Partition function of an Ising antiferromagnet on a 2×2×3 cubic block

Spins σ = ±1 on sites a to l have H = −ΣJσσ′ over 20 bonds.
J = −1: ab, ac, ae, bd, bf, cd, cg, dh, ef, eg, ei, fh, fj, gh, gk, hl, ij, ik, jl, kl
Bound ln Z at kT = 1.

Bounds are rounded outwards (lower ones down, upper ones up), and the gaps between them come from the printed numbers.

As a trial state, keep only the tree ae, bf, cg, dh, eg, fh, gh, gk, ik, jl, kl. Correlations multiply along it, with t = tanh(1) = 0.7616, so the other bonds' J⟨σσ⟩ are: ab via eghf, t⁵; ac via eg, t³; bd via fh, t³; cd via gh, t³; ef via gh, t³; ei via gk, t³; fj via hgkl, t⁵; hl via gk, t³; ij via kl, t³. Gibbs–Bogoliubov adds (7t³ + 2t⁵)/T to 12 ln 2 + 11 ln cosh(1), so ln Z ≥ 16.694. Retuning the tree's correlations gives 20.708, with gh moving most, to below −0.9999.

If a random tree contains each bond with probability ρ, then H is the mean of tree models with couplings J/ρ, and convexity bounds ln Z from above. With the two trees
ab, ac, cg, dh, ef, eg, ei, fh, ij, ik, kl
ae, bd, bf, cd, eg, fj, gh, gk, hl, ij, jl
equally likely, ln Z ≤ 12 ln 2 + 9 ln cosh(2) + 2 ln cosh(1) ≤ 21.111. Over all 31,500 spanning trees, ρ is the effective resistance: 67/140 on ef, eg, fh, gh; 59/105 on ae, bf, cg, dh, ei, fj, gk, hl; 241/420 on ab, ac, bd, cd, ij, ik, jl, kl. That gives 20.987.

Any n sites can hold Σρ ≤ n − 1, and within that limit the best ρ evens out |J|/ρ. The densest part is the whole graph, with Σ|J| = 20 for eleven tree bonds. So ln Z ≤ 12 ln 2 + 11 ln cosh(20/11) ≤ 20.980, whatever the signs.

Splitting Z by the relative signs of some spins merges them into one, which feels the sum of their fields. Each line bounds one branch's ln Z with its own best ρ, after any constant ΣJσσ′/T among the merged spins.
e = h: field −a − d − 2f − 2g − i − l; 11 ln 2 + 10 ln cosh(2) ≤ 20.875
e = −h: field −a + d − i + l; 11 ln 2 + 10 ln cosh(8/5) ≤ 17.093
e = h = b: field −2a − 2d − 3f − 2g − i − l; 10 ln 2 + ln cosh(3) + 4 ln cosh(9/4) + 4 ln cosh(2) ≤ 20.81242
e = h = −b: field −f − 2g − i − l; 10 ln 2 + ln cosh(2) + 5 ln cosh(9/5) + 3 ln cosh(1) ≤ 15.22687
e = −h = b: field −2a − f − i + l; 10 ln 2 + ln cosh(2) + 5 ln cosh(8/5) + 2 ln cosh(3/2) + ln cosh(1) ≤ 15.13517
e = −h = −b: field 2d + f − i + l; 10 ln 2 + ln cosh(2) + 5 ln cosh(8/5) + 2 ln cosh(3/2) + ln cosh(1) ≤ 15.13517
e = h = b = k: field −2a − 2d − 3f − 3g − 2i − 2l; 9 ln 2 + 2 ln cosh(3) + 6 ln cosh(7/3) ≤ 20.7543
e = h = b = −k: field −2a − 2d − 3f − g; 9 ln 2 + ln cosh(3) + 4 ln cosh(2) + 3 ln cosh(1) ≤ 15.1491
e = h = −b = k: field −f − 3g − 2i − 2l; 9 ln 2 + ln cosh(3) + 4 ln cosh(2) + 3 ln cosh(1) ≤ 15.1491
e = h = −b = −k: field −f − g; 9 ln 2 + 8 ln cosh(1) ≤ 9.7086
e = −h = b = k: field −2a − f − g − 2i; 9 ln 2 + 2 ln cosh(2) + 4 ln cosh(3/2) + 2 ln cosh(1) ≤ 13.1777
e = −h = b = −k: field −2a − f + g + 2l; 9 ln 2 + 2 ln cosh(2) + 4 ln cosh(3/2) + 2 ln cosh(1) ≤ 13.1777
e = −h = −b = k: field 2d + f − g − 2i; 9 ln 2 + 2 ln cosh(2) + 4 ln cosh(3/2) + 2 ln cosh(1) ≤ 13.1777
e = −h = −b = −k: field 2d + f + g + 2l; 9 ln 2 + 2 ln cosh(2) + 4 ln cosh(3/2) + 2 ln cosh(1) ≤ 13.1777
The table sums Z over these branches and those of further splits, giving each its own retuned tree for the lower bound. The spins are picked greedily for the upper bound, in an untimed search. Gaps are relative to ln Z − 12 ln 2, which by enumeration is 12.401.
spins merged | ln Z ≥ | ln Z ≤ | gap | time
eh | 20.714 | 20.898 | 1.5% | 0.1 s
ehb | 20.715 | 20.823 | 0.87% | 0.2 s
ehbk | 20.717 | 20.764 | 0.38% | 0.2 s
ehbkc | 20.717 | 20.741 | 0.19% | 0.4 s
ehbkcj | 20.718 | 20.719 | 0.0081% | 0.1 s

Of eleven rings of 4 bonds, none is frustrated. Enumeration gives the levels −20 (×2), −14 (×16), −12 (×28), −10 (×32), … and ln Z = 20.719. Bethe's choice ρ = 1 gives 16.993, which the bounds already show to be too low. At other temperatures, without branching, ln Z is bounded as follows.
T | tree ≥ | exact | reweighted ≤
4 | 8.69 | 8.98 | 9.42
2 | 11.14 | 11.49 | 12.35
1/2 | 40.69 | 40.69 | 40.71
1/4 | 80.69 | 80.69 | 80.70